A pseudospin-9/2 Bose gas with collision energies 0, 6, 6, 1, 2: bounds for all particle numbers

N bosons share the 10 states of a pseudospin f = 9/2, such as the lowest Landau level of a sphere with 9 vortices. With n_F the number of pairs of total spin F = 1, 3, 5, 7, 9,
H = 6 n₃ + 6 n₅ + n₇ + 2 n₉.
Bound the ground-state energy E_N for every N, and the energy per pair e = lim 2E_N/N².

Bounds are rounded outwards (lower ones down, upper ones up), and the certificate's constant and x_F terms down. Gaps and percentages come from the printed numbers.

The energy per pair is linear in the fractions x_F of pairs with each F, and any condensate bounds it from above. In one Zeeman state the x_F are squared Clebsch–Gordan coefficients, and the energies are about 2 for |9/2⟩, 1.529 for |7/2⟩, 3.039 for |5/2⟩, 3.443 for |3/2⟩ and 2.680 for |1/2⟩. The lowest has x = (0, 0, 0, 8/17, 9/17) and the energy 26/17. Among all superpositions of two Zeeman states, the following have the two lowest interior minima. The state √p |9/2⟩ + √(1 − p) |3/2⟩ has 2 p² + (8370/2431) (1 − p)² + (41/17) p(1 − p), which is at most 1.792 at p = 0.738. The state √p |9/2⟩ + √(1 − p) |5/2⟩ has 2 p² + (3358/1105) (1 − p)² + (50/17) p(1 − p), which is at most 1.867 at p = 0.748. A search over all 10 amplitudes finds nothing below the best of these, so e ≤ 1.530, with x ≈ (0, 0, 0, 0.471, 0.529).

For k = 1, …, 9, the rank-k multipole's square, N + 2 Σ R_k(F) n_F with the 6j symbol R_k(F) = 10{9/2 9/2 F; 9/2 9/2 k}, isn't negative. So G_k = Σ R_k(F) x_F ≥ −1/(N − 1), which tends to 0. Minimizing over the x_F under such conditions bounds e from below. Start from e ≥ 0 at x₁ = 1, and each time impose the violated one that gains most. Bounds come from the unrounded minima.
1. G₃ = (−4550 x₁ + 555 x₃ + 2709 x₅ − 1568 x₇ + 1764 x₉)/6006 is −25/33 there. Imposing G₃ ≥ 0 gives e ≥ 1.441, at x₁ = 126/451 and x₉ = 325/451. In its place, G₈ (which was −0.45) would give 0.955, G₁ (which was −0.96) would give 0.879 and G₅ (which was −0.39) would give 0.473.
2. G₈ = (−2210 x₁ + 2380 x₃ + 1156 x₅ + 103 x₇ + x₉)/4862 is −0.127 there. Imposing G₈ ≥ 0 gives e ≥ 1.468, at x₁ ≈ 0.023, x₇ ≈ 0.486 and x₉ ≈ 0.491. In its place, G₅ (which was −0.080) would give 1.448.
All 9 now hold. As Σ x_F = 1,
6 x₃ + 6 x₅ + x₇ + 2 x₉ ≥ 1.4675 + 1.81 G₃ + 0.212 G₈ + 4.2614 x₃ + 3.6656 x₅,
so for every N, 1.4675 N(N − 1) − 2.022 N ≤ 2E_N ≤ (26/17) N(N − 1). This certificate is rounded. The unrounded one, which isn't printed, proves the stronger 1.468.

Unrounded, the best condensate has, for k ≤ 8, G₁ ≈ 0.49, G₂ ≈ 0.061, G₃ ≈ 0.033, G₄ ≈ 0.19, G₅ ≈ 0.23, G₆ ≈ 0.14, G₇ ≈ 0.050, G₈ ≈ 0.010. With its energy rounded up to 1.530, the excess of 0.0625 over 1.4675 comes from the certificate's terms (multiplier times value in the unrounded state), led by 1.81·0.0326 for G₃ (94%) and 0.212·0.0101 for G₈ (3%). The other 3% is rounding.

Any q of the bosons have at least the q-particle ground energy, so that energy per pair also bounds e. It can be taken for the plain H, or after subtracting the best multiples of the G_k.
q | levels | e ≥, plain | e ≥, with G_k | gap | time
2 | 5 | 0.000 | 1.468 | 4.4% | <1 ms
3 | 15 | 1.264 | 1.470 | 4.3% | 50 ms
4 | 43 | 1.352 | 1.470 | 4.3% | 0.1 s
6 | 227 | 1.423 | 1.470 | 4.3% | 0.2 s
8 | 910 | 1.453 | 1.470 | 4.3% | 1 s
Gaps are shares of 161/55 − 1.530, the gain over the mean pair energy. So 1.470 ≤ e ≤ 1.530, with the lower bound from the row q = 3, whose own certificate isn't printed. With the energy capped at that upper bound, the linear program proves that the optimal condensate has x₁ ≤ 0.038 and a spin per boson, √(24.75 G₁), of 3.20 to 3.51.

At finite N, the bounds on E_N are:
N | ≥ (same certificate) | ≥ (linear program at this N) | ≤ (diagonalization) | ≤ (condensate)
5 | 9.6 | 9.6 | 14.0 | 15.3
6 | 15.9 | 15.9 | 21.4 | 23.0
8 | 33.0 | 33.0 | 40.8 | 42.9
9 | 43.7 | 43.7 | 52.7 | 55.1
12 | 84.7 | 84.7 | 97.8 | 101.0